Solvable potentials from below for a sech-type well on the line

(a) A particle on the line has H = −d²/dx² + V with V = −20 sech²x − 6 sech⁴x (ħ²/2m = 1). E₀ < E₁ < … are its levels among even states. Bound the first levels from below, each by its own solvable potential, and enclose the spacing E₁ − E₀.
(b) As in (a), with V = −20 sech²x − 10 sech⁴x.
(c) As in (a), with V = −20 sech²x − 16 sech⁴x.

Bounds are rounded outwards (lower ones down, upper ones up). Percentages and bounds on E₁ − E₀ come from the rounded numbers as printed.

(a) Put y = sech²x ∈ (0, 1], so that y′ = −2y tanh x, tanh²x = 1 − y and V = −20y − 6y².

By the min–max principle, V ≥ V₀ + C everywhere puts each level at least C above the matching level of V₀. The best V₀ can differ for each n.

Level n = 0. The Pöschl–Teller potential V₀ = −644y/25 has levels eₙ = −(23/5 − 2n)² for n < 23/10, and a continuum from 0. Since
  V − V₀ + 1/4 = 1/4 + 144y/25 − 6y² = 6y(1 − y) + (1/4 − 6y/25) ≥ 0
min–max gives E₀ ≥ −529/25 − 1/4 = −2141/100.

Level n = 1. With the same comparison to V₀ = −644y/25, min–max gives E₁ ≥ −169/25 − 1/4 = −701/100.

Level n = 2. The Pöschl–Teller potential V₀ = −1665y/64 has levels eₙ = −(37/8 − 2n)² for n < 37/16, and a continuum from 0. Since
  V − V₀ = 385y/64 − 6y² = y(385/64 − 6y) ≥ 0
min–max gives E₂ ≥ −25/64.

Upper bounds. The eigenvalues of H on any two-dimensional subspace, its Ritz values, lie above E₀ and E₁ in turn. Take φ = (sech x)^(5/2) and the orthogonal χ = (y − 5/6)φ. Matrix elements are taken as (g, Hh) = ∫(g′h′ + Vgh). Averaging over the normalized φ², ⟨yⁿ⁺¹⟩/⟨yⁿ⟩ = (2n + 5)/(2(n + 3)), so ⟨y⟩ = 5/6, ⟨y²⟩ = 35/48, ⟨y³⟩ = 21/32 and ⟨y⁴⟩ = 77/128. Then
  (φ, Hφ) = ⟨25/4 − 105y/4 − 6y²⟩ = 25/4 − 175/8 − 35/8 = −20
  (φ, Hχ) = ⟨−125/24 + 265y/8 − 105y²/4 − 6y³⟩ = −125/24 + 1325/48 − 1225/64 − 63/16 = −131/192
  (χ, Hχ) = ⟨625/144 − 1775y/48 + 409y²/6 − 121y³/4 − 6y⁴⟩ = 625/144 − 8875/288 + 14315/288 − 2541/128 − 231/64 = −89/384
  ‖χ‖² = ⟨25/36 − 5y/3 + y²⟩ = 25/36 − 25/18 + 35/48 = 5/144
The Ritz values solve (E + 20)(E + 267/40) = 17161/1280, so E₀ ≤ −1067/80 − √((533/80)² + 17161/1280) < −20.93 and E₁ ≤ −1067/80 + √((533/80)² + 17161/1280) < −5.73.

So −21.41 ≤ E₀ ≤ −20.93 and −7.01 ≤ E₁ ≤ −5.73, which gives 13.92 ≤ E₁ − E₀ ≤ 15.68. Numerically (not certified) the levels are −20.945, −5.748 and −0.099, so the lower bounds −21.41, −7.01 and −0.40 miss by 3.1%, 8.3% and 2.0% of the first spacing.

(b) Put y = sech²x ∈ (0, 1], so that y′ = −2y tanh x, tanh²x = 1 − y and V = −20y − 10y².

Level n = 0. The Pöschl–Teller potential V₀ = −30y has levels eₙ = −(5 − 2n)² for n < 5/2, and a continuum from 0. Since
  V − V₀ = 10y − 10y² = 10y(1 − y) ≥ 0
min–max gives E₀ ≥ −25.

Level n = 1. With the same comparison to V₀ = −30y, min–max gives E₁ ≥ −9.

Level n = 2. With the same comparison to V₀ = −30y, min–max gives E₂ ≥ −1.

Upper bounds. Take φ = sech³x and the orthogonal χ = (y − 6/7)φ. Averaging over the normalized φ², ⟨yⁿ⁺¹⟩/⟨yⁿ⟩ = 2(n + 3)/(2n + 7), so ⟨y⟩ = 6/7, ⟨y²⟩ = 16/21, ⟨y³⟩ = 160/231 and ⟨y⁴⟩ = 640/1001. Then
  (φ, Hφ) = ⟨9 − 29y − 10y²⟩ = 9 − 174/7 − 160/21 = −493/21
  (φ, Hχ) = ⟨−54/7 + 279y/7 − 185y²/7 − 10y³⟩ = −54/7 + 1674/49 − 2960/147 − 1600/231 = −992/1617
  (χ, Hχ) = ⟨324/49 − 2304y/49 + 3805y²/49 − 195y³/7 − 10y⁴⟩ = 324/49 − 13824/343 + 60880/1029 − 10400/539 − 6400/1001 = −31684/147147
  ‖χ‖² = ⟨36/49 − 12y/7 + y²⟩ = 36/49 − 72/49 + 16/21 = 4/147
The Ritz values solve (E + 493/21)(E + 7921/1001) = 246016/17787, so E₀ ≤ −6733/429 − √((23368/3003)² + 246016/17787) < −24.31 and E₁ ≤ −6733/429 + √((23368/3003)² + 246016/17787) < −7.07.

So −25.00 ≤ E₀ ≤ −24.31 and −9.00 ≤ E₁ ≤ −7.07, which gives 15.31 ≤ E₁ − E₀ ≤ 17.93. Numerically (not certified) the levels are −24.325, −7.083 and −0.263, so the lower bounds −25.00, −9.00 and −1.00 miss by 3.9%, 11% and 4.3% of the first spacing.

(c) Put y = sech²x ∈ (0, 1], so that y′ = −2y tanh x, tanh²x = 1 − y and V = −20y − 16y².

Level n = 0. The Pöschl–Teller potential V₀ = −143y/4 has levels eₙ = −(11/2 − 2n)² for n < 11/4, and a continuum from 0. Since
  V − V₀ + 1/4 = 1/4 + 63y/4 − 16y² = (1 − y)(1/4 + 16y) ≥ 0
min–max gives E₀ ≥ −121/4 − 1/4 = −61/2.

Level n = 1. With the same comparison to V₀ = −143y/4, min–max gives E₁ ≥ −49/4 − 1/4 = −25/2.

Level n = 2. With the same comparison to V₀ = −143y/4, min–max gives E₂ ≥ −9/4 − 1/4 = −5/2.

Upper bounds. Take φ = sech⁴x and the orthogonal χ = (y − 8/9)φ. Averaging over the normalized φ², ⟨yⁿ⁺¹⟩/⟨yⁿ⟩ = 2(n + 4)/(2n + 9), so ⟨y⟩ = 8/9, ⟨y²⟩ = 80/99, ⟨y³⟩ = 320/429 and ⟨y⁴⟩ = 896/1287. Then
  (φ, Hφ) = ⟨16 − 36y − 16y²⟩ = 16 − 32 − 1280/99 = −2864/99
  (φ, Hχ) = ⟨−128/9 + 56y − 268y²/9 − 16y³⟩ = −128/9 + 448/9 − 21440/891 − 5120/429 = −5120/11583
  (χ, Hχ) = ⟨1024/81 − 640y/9 + 8228y²/81 − 248y³/9 − 16y⁴⟩ = 1024/81 − 5120/81 + 59840/729 − 79360/3861 − 14336/1287 = −18368/104247
  ‖χ‖² = ⟨64/81 − 16y/9 + y²⟩ = 64/81 − 128/81 + 80/99 = 16/891
The Ritz values solve (E + 2864/99)(E + 1148/117) = 1638400/150579, so E₀ ≤ −2770/143 − √((12302/1287)² + 1638400/150579) < −29.4 and E₁ ≤ −2770/143 + √((12302/1287)² + 1638400/150579) < −9.2.

So −30.5 ≤ E₀ ≤ −29.4 and −12.5 ≤ E₁ ≤ −9.2, which gives 16.9 ≤ E₁ − E₀ ≤ 21.3. Numerically (not certified) the levels are −29.49, −9.32 and −0.64, so the lower bounds −30.5, −12.5 and −2.5 miss by 5.0%, 16% and 9.2% of the first spacing.